A moment hierarchy for spins 1/2 on a ring of 17 with third-neighbour bonds

All 17 sites have spin s = 1/2. H = Σ J Sᵢ·Sⱼ over 34 bonds:
J = 1 on the path 1–2–…–17, 1–4, 1–15, 1–17, 2–5, 2–16, 3–6, 3–17, 4–7, 5–8, 6–9, 7–10, 8–11, 9–12, 10–13, 11–14, 12–15, 13–16, 14–17
It has 131,072 states and 34 site symmetries. Enclose its ground-state energy E₀.

Bounds are rounded outwards (lower ones down, upper ones up), and μ is rounded up. Gaps and percentages come from the printed bounds.

Luttinger–Tisza. The matrix J has det(x − J) = (x − 4)(x⁸ + 2x⁷ − 11x⁶ − 14x⁵ + 19x⁴ + 14x³ − 11x² − 2x + 1)². Its lowest eigenvalue is about −3.6664 (2-fold), so J + μ ⪰ 0 for μ = 3.667. Then H + ½Σ μSᵢ² is a sum of squares, and E₀ ≥ −½Σ μ s(s+1) = −½(17×3.667×0.75) ≥ −23.378. With s² instead, unentangled states have ⟨H⟩ ≥ −7.793.

Or split H into solvable pieces and their symmetry images, and add up the minima. S(A) sums the spins on the sites A:
  0.5 S₁·S(2,4,15,17) ≥ −0.5×(1/2)×(2 + 1) = −0.75 [17 images]
Pairs in several pieces get their full J: 2×0.5 = 1 on 1–2, 1–4 (and pairs equivalent by symmetry). So E₀ ≥ −17×0.75 = −12.75. Luttinger–Tisza's optimum would make 0.5 S₁·S(2,4,15,17) ≈ −1.37, below its minimum.

Singlets on 1–17, 2–16, 3–6, 4–7, 5–8, 9–12, 10–13, 11–14 give E₀ ≤ −8×0.75 = −6.

Matrix-product states of spin 1/2 keeping 10, 30, 100 and 126 multiplets (3 s) certify E₀ ≤ −11.186, −11.239, −11.241 and −11.241. From below, minimize ⟨H⟩ over moments that obey ⟨O†O⟩ ≥ 0 for O in a growing span of operators, and two commutator conditions that any ground state meets. Quadratics are Sᵢ·Sⱼ, Sᵢ×Sⱼ and the symmetric traceless tensors SᵢᵃSⱼᵇ. Gaps are relative to the best trial energy, −11.241:
  the identity and the 17 spins, which is Luttinger–Tisza with the best μ (8 moments, <0.1 s): E₀ ≥ −23.374, gap 108%
  + quadratics on the 34 bonds (65 moments, <0.1 s): E₀ ≥ −12.048, gap 7.2%
  + quadratics on 85 pairs within distance 2 (224 moments, 0.4 s): E₀ ≥ −11.958, gap 6.4%
  + quadratics on all 136 pairs (260 moments, 0.7 s): E₀ ≥ −11.755, gap 4.6%
  + ⟨[H, Sᵢ·Sⱼ×Sₖ]⟩ = 0 (260 moments, 0.5 s): E₀ ≥ −11.751, gap 4.5%
  + ⟨[O†, [H, O]]⟩ ≥ 0 (260 moments, 2 s): E₀ ≥ −11.690, gap 4.0%
  + Sᵢ(Sⱼ·Sₖ) and Sᵢ·Sⱼ×Sₖ on connected sites (1562 moments, 9 s): E₀ ≥ −11.519, gap 2.5%
So −0.6776 ≤ E₀/17 ≤ −0.6612. Entanglement gains at least −7.793 + 11.241 = 3.448, and the enclosure's width, 0.278, is 8.1% of that.

The quadratics gain 11.619 in reaching −11.755. That bound falls to −11.943 (2% of the gain lost) without Sᵢ·Sⱼ, falls to −11.851 (under 1% of the gain lost) without Sᵢ×Sⱼ and falls to −11.764 (under 1% of the gain lost) without the tensors.

Uncertified mean ⟨Sᵢ·Sⱼ⟩ in the last relaxation (trial state in brackets), for 119 of the 136 pairs:
  distance 1: −0.376 (−0.367) on 17 pairs like 1–2, −0.301 (−0.294) on 17 pairs like 1–4
  distance 2: 0.221 (0.221) on 17 pairs like 1–3, 0.163 (0.162) on 17 pairs like 1–5, 0.092 (0.090) on 17 pairs like 1–7
  distance 3: −0.129 (−0.125) on 17 pairs like 1–6, −0.059 (−0.055) on 17 pairs like 1–8
The pieces' gap of 13% arises as the trial state's unrounded correlations give 0.5 S₁·S(2,4,15,17) ≈ −0.66 against −0.75.

With ⟨H⟩ at most the trial energy, quadratics and commutators certify that in any ground state ⟨Sᵢ·Sⱼ⟩, averaged over the 17 pairs like 1–4, is in [−0.354, −0.25], out of [−0.75, 0.25]. Likewise S(S+1) ≤ 2, so the total spin is 1/2.